A particle in a polyomino of 17 squares

· · · A B ·
· C D E F G
H I J K L ·
M N O P · ·
· Q · · · ·

A to Q are unit squares. Bound the lowest eigenvalue λ of the continuum −∇² in the lettered region, with ψ = 0 on its walls. How is the kinetic energy shared between the directions?

Bounds, including the ranges in percent, are rounded outwards (lower ones down, upper ones up). Gaps and those ranges come from the printed bounds.

Enlarging the region lowers λ, so the enclosing 6×5 box gives λ ≥ π²(1/36 + 1/25) ≥ 0.6689. Rounding it into a disc of the same area 17 also lowers it (Faber–Krahn), so λ ≥ 2.4048²π/17 ≥ 1.068. Along a wall-to-wall chord of length ℓ, the kinetic energy is at least π²/ℓ² per unit probability. Summed over the axis-parallel chords through a point, 1/ℓ² is 1/25 + 1/16 = 41/400 in C, E, I and K; 1/16 + 1/16 = 1/8 in N and P; 1/25 + 1/9 = 34/225 in D, F, J and L; 1/16 + 1/9 = 25/144 in O; 1/25 + 1/4 = 29/100 in H; 1/16 + 1/4 = 5/16 in A and M; and no less in B, G and Q. So λ ≥ 41π²/400 ≥ 1.011.

The inscribed 3×3 rectangle CDEIJKNOP gives λ ≤ 2π²/9 ≤ 2.194. A better trial state mixes the normalized ground states of four rectangles, each extended by zero: u₁ on CDEIJKNOP (3×3, level 2.194), u₂ on CDEFIJKL (4×2, level 3.085), u₃ on HIJKMNOP (4×2, level 3.085) and u₄ on ABEFKL (2×3, level 3.565). Where they overlap, (∫uᵢuⱼ, ∫∇uᵢ·∇uⱼ) is (0.722, 1.24) for u₁u₂ and u₁u₃; (0.113, −0.384) for u₁u₄; (0.240, −0.533) for u₂u₃; (0.486, 0.834) for u₂u₄; (0.0231, −0.170) for u₃u₄. These are rounded to the safe side, and ψ = 10u₁ + 5u₂ + 6u₃ + 4u₄ has ∫ψ² ≥ 379.8288 and ∫|∇ψ|² ≤ 699.925, so λ ≤ 1.843.

Hersch's method gives each shared edge its own number p, and adds p∫ψ² over that edge to the energy on one side and −p∫ψ² on the other, which changes nothing in total. Each square then separates into intervals with these Robin coefficients at their ends (∞ at walls), and λ is at least the lowest square's level. The table gives each interval's two coefficients and its ground state, with rounded constants and coordinates measured within the square, and adds up the exact levels, each rounded down.

square | x ends: ground state | y ends: ground state | level ≥
A | (∞, 0.41): sin(1.80x) | (−1.51, ∞): sinh(1.30(1−y)) | 3.223 − 1.696 = 1.527
B | (−0.41, ∞): sin(1.26(1−x)) | (−1.02, ∞): sinh(0.245(1−y)) | 1.575 − 0.061 = 1.514
C | (∞, −0.46): sin(1.21x) | (−0.98, ∞): sin(0.244(1−y)) | 1.455 + 0.059 = 1.514
D | (0.46, −0.29): sin(0.186x + 0.38) | (−0.45, ∞): sin(1.22(1−y)) | 0.034 + 1.479 = 1.513
E | (0.29, 0.54): cos(0.874x − 0.32) | (−0.16, 1.51): sin(0.867(1−y) + 0.52) | 0.763 + 0.751 = 1.514
F | (−0.54, 2.91): sin(0.663(1−x) + 0.22) | (0.27, 1.02): cos(1.03y − 0.26) | 0.440 + 1.069 = 1.509
G | (−2.91, ∞): sinh(2.89(1−x)) | (∞, ∞): sin(πy) | −8.365 + 9.869 = 1.504
H | (∞, −1.43): sinh(1.19x) | (0.24, ∞): sin(1.71(1−y)) | −1.407 + 2.924 = 1.517
I | (1.43, −0.4): sin(0.582x + 0.39) | (0.39, 0.98): cos(1.08y − 0.35) | 0.338 + 1.170 = 1.508
J | (0.4, 0.21): cos(0.757x − 0.49) | (0.56, 0.45): cos(0.963y − 0.53) | 0.572 + 0.928 = 1.500
K | (−0.21, 1.12): sin(0.717(1−x) + 0.57) | (1.1, 0.16): cos(0.995y − 0.84) | 0.513 + 0.989 = 1.502
L | (−1.12, ∞): sinh(0.607(1−x)) | (∞, −0.27): sin(1.38y) | −0.369 + 1.896 = 1.527
M | (∞, −1.14): sinh(0.657x) | (∞, −0.24): sin(1.40y) | −0.432 + 1.963 = 1.531
N | (1.14, −0.03): cos(0.880x − 0.91) | (2.91, −0.39): sin(0.857y + 0.29) | 0.773 + 0.735 = 1.508
O | (0.03, 0.3): cos(0.552x − 0.054) | (∞, −0.56): sin(1.10y) | 0.304 + 1.209 = 1.513
P | (−0.3, ∞): sin(1.35(1−x)) | (∞, −1.1): sinh(0.553y) | 1.829 − 0.307 = 1.522
Q | (∞, ∞): sin(πx) | (∞, −2.91): sinh(2.89y) | 9.869 − 8.365 = 1.504

Hence λ ≥ 1.500, set by J. Subdividing tightens this. Each row below uses the optimal p on its grid for the lower bound, and Rayleigh–Ritz with piecewise biquadratic functions for the upper one. Graded parts grow as 1:3:5:… from both ends.

parts per side | numbers p | functions | lower | upper | gap/upper | time
1 | 23 | 47 | 1.509 | 1.660 | 9.1% | 7 ms
2 equal | 114 | 229 | 1.567 | 1.645 | 4.7% | 30 ms
4 equal | 500 | 1001 | 1.603 | 1.639 | 2.2% | 60 ms
8 equal | 2088 | 4177 | 1.620 | 1.637 | 1.0% | 0.2 s
8 graded | 2088 | 4177 | 1.6269 | 1.6353 | 0.51% | 0.2 s
16 graded | 8528 | 17057 | 1.6326 | 1.6351 | 0.15% | 1.2 s

The certificate's 1.500 closes 76% of the gap between Faber–Krahn's 1.068 and the upper bound 1.6351.

Let T be the ground state's kinetic energy along the x axis. Multiplying that term by t is the same as dividing lengths along the axis by √t, and the new level is at most 1.6351 + (t − 1)T.

t | lower | upper | hence
0.25 | 1.1173 | 1.1201 | T ≤ 0.691
0.64 | 1.4059 | 1.4094 | T ≤ 0.637
0.81 | 1.5149 | 1.5187 | T ≤ 0.633
1.21 | 1.7544 | 1.7589 | T ≥ 0.568
1.44 | 1.8853 | 1.8901 | T ≥ 0.568
4 | 3.2118 | 3.2201 | T ≥ 0.525

With 1.6326 ≤ λ ≤ 1.6351, T is 34% to 39% of λ along x (the best trial state has 36.7%).